Is Seidl's plan optimal for four particles with a Gaussian repulsion?

On a continuous line, the unit cells from x = 0 to 9 have constant densities ρ = A 0.6, B 0.7, C 0.4, D 0.2, E 0.2, F 0.5, G 0.7, H 0.5, J 0.2. Pairs at distance d repel with w = exp(−d²/25). V is the least mean repulsion of any plan, a joint distribution of the 4 positions with density ρ.

Bounds on V are rounded outwards (lower ones down, upper ones up), and percentages come from the printed numbers. Numbers after “at least” are rounded down, and those after “within” up, as is the constant κ.

With ∫xρ = 16.7 and ∫x²ρ ≈ 98.3333, the mean d² of a pair is at most (2/3)(98.3333 − 278.89/4) ≈ 19.074, which would need a fixed centre of mass. As w is falling and convex in d², V ≥ 2.797.

The running totals of ρ are 0.6, 1.3, 1.7, 1.9, 2.1, 2.6, 3.3, 3.8, 4. Seidl's plan puts particles where they reach t, t + 1, t + 2 and t + 3, for t uniform in (0, 1), moving linearly through
t | positions | repulsion, at the unrounded positions
0 | 0, 1.57, 4.5, 6.57 | 3.448
0.1 | 0.17, 1.71, 5, 6.71 | 3.388
0.3 | 0.5, 2, 5.4, 7 | 3.382
0.6 | 1, 2.75, 6, 7.6 | 3.376
0.7 | 1.14, 3, 6.14, 7.8 | 3.376
0.8 | 1.29, 3.5, 6.29, 8 | 3.422
0.9 | 1.43, 4, 6.43, 8.5 | 3.348
1 | 1.57, 4.5, 6.57, 9 | 3.264
Integrating over t gives V ≤ 3.37929. The plan would be optimal if w were convex in d, but w is concave below d ≈ 3.54. The tangent at d = 5.61 stays under w down to 0, and using it on that stretch makes w convex and gives V ≥ 3.07131. The two differ because neighbours come within 1.50.

A plan on cell centres becomes a continuous one, with the same distances, when all particles slide together across their cells. This one gives V ≤ 3.336:
probability | cells | d | repulsion, rounded
0.3 | ACFH | 2, 5, 7, 3, 5, 2 | 0.852 + 0.368 + 0.141 + 0.698 + 0.368 + 0.852 = 3.279
0.1 | ADFH | 3, 5, 7, 2, 4, 2 | 0.698 + 0.368 + 0.141 + 0.852 + 0.527 + 0.852 = 3.438
0.1 | ADFJ | 3, 5, 8, 2, 5, 3 | 0.698 + 0.368 + 0.077 + 0.852 + 0.368 + 0.698 = 3.061
0.1 | AEEJ | 4, 4, 8, 0, 4, 4 | 0.527 + 0.527 + 0.077 + 1.000 + 0.527 + 0.527 = 3.185
0.3 | BBGG | 0, 5, 5, 5, 5, 0 | 1.000 + 0.368 + 0.368 + 0.368 + 0.368 + 1.000 = 3.472
0.1 | BCGH | 1, 5, 6, 4, 5, 1 | 0.961 + 0.368 + 0.237 + 0.527 + 0.368 + 0.961 = 3.422

For a lower bound, take any plan and round each coordinate up or down at random, independently and without bias, to a mesh of spacing h. That adds a variance of h²/6 on average, so if w″ ≤ κ the repulsion rises by at most κh²/6 for each pair, or κh² in all. Here w″ peaks at d² = 37.5, and κ = 0.0358 suffices. Whatever the plan, each cell's weight goes equally to its ends, giving node occupations m. So for any potential u on the nodes, the rounded plan costs at least the mesh bound, Σmu + min(repulsion − Σu), minimized over all their configurations. For h = 1, with an optimal u rounded:
x = 0, 1, 2, 3, 4, 5, 6, 7, 8, 9: m = 0.3, 0.65, 0.55, 0.3, 0.2, 0.35, 0.6, 0.6, 0.35, 0.1; u = 0.183, 0.56, 0.88, 1.097, 1.194, 1.166, 1.007, 0.738, 0.377, 0
Rounded down, Σmu is 3.0578 and the minimum is 0.2355, with particles at 2, 2, 7 and 7.

Finer meshes, with upper bounds from sliding plans across cells of side h (the best of which stands for V in gap/V), give
h | nodes | mesh bound | κh², rounded up | V ≥ | V ≤ | gap/V | time
1 | 10 | 3.293 | 0.036 | 3.257 | 3.336 | 2.4% | 0.02 s
1/2 | 19 | 3.3100 | 0.0090 | 3.3010 | 3.3208 | 0.60% | 0.03 s
1/4 | 37 | 3.3136 | 0.0023 | 3.3113 | 3.3163 | 0.15% | 0.2 s
1/8 | 73 | 3.31452 | 0.00056 | 3.31396 | 3.31519 | 0.037% | 1 s
1/16 | 145 | 3.31477 | 0.00014 | 3.31463 | 3.31494 | 0.0094% | 19 s

In the finest mesh plan, particles can coincide, and the centre of mass has variance 0.021, against 0.38 in Seidl's. A particle's mean distance to its nearest neighbour, by its cell, is (uncertified)
cell | A | B | C | D | E | F | G | H | J
Seidl's plan | 1.58 | 1.94 | 1.67 | 2.21 | 2.07 | 1.62 | 1.80 | 1.62 | 2.07
mesh plan | 2.69 | 0.52 | 1.67 | 1.70 | 0.49 | 1.77 | 0.51 | 1.80 | 3.58

The best of these bounds are 3.31463 ≤ V ≤ 3.31494, so Seidl's plan is too high by at least 1.9%. Changing the range in w = exp(−d²/s), and taking the better of the mesh h = 1/8 and the bounds from Seidl's plan:
s | V ≥ | V ≤ | Seidl's plan | which is
2.25 | 0.5370 | 0.5396 | 0.5396 | within 0.49%, but not proved optimal
9 | 1.8780 | 1.8805 | 1.9010 | too high by at least 1.0%
64 | 4.5862 | 4.5871 | 4.6385 | too high by at least 1.1%
225 | 5.5259 | 5.5263 | 5.5487 | too high by at least 0.40%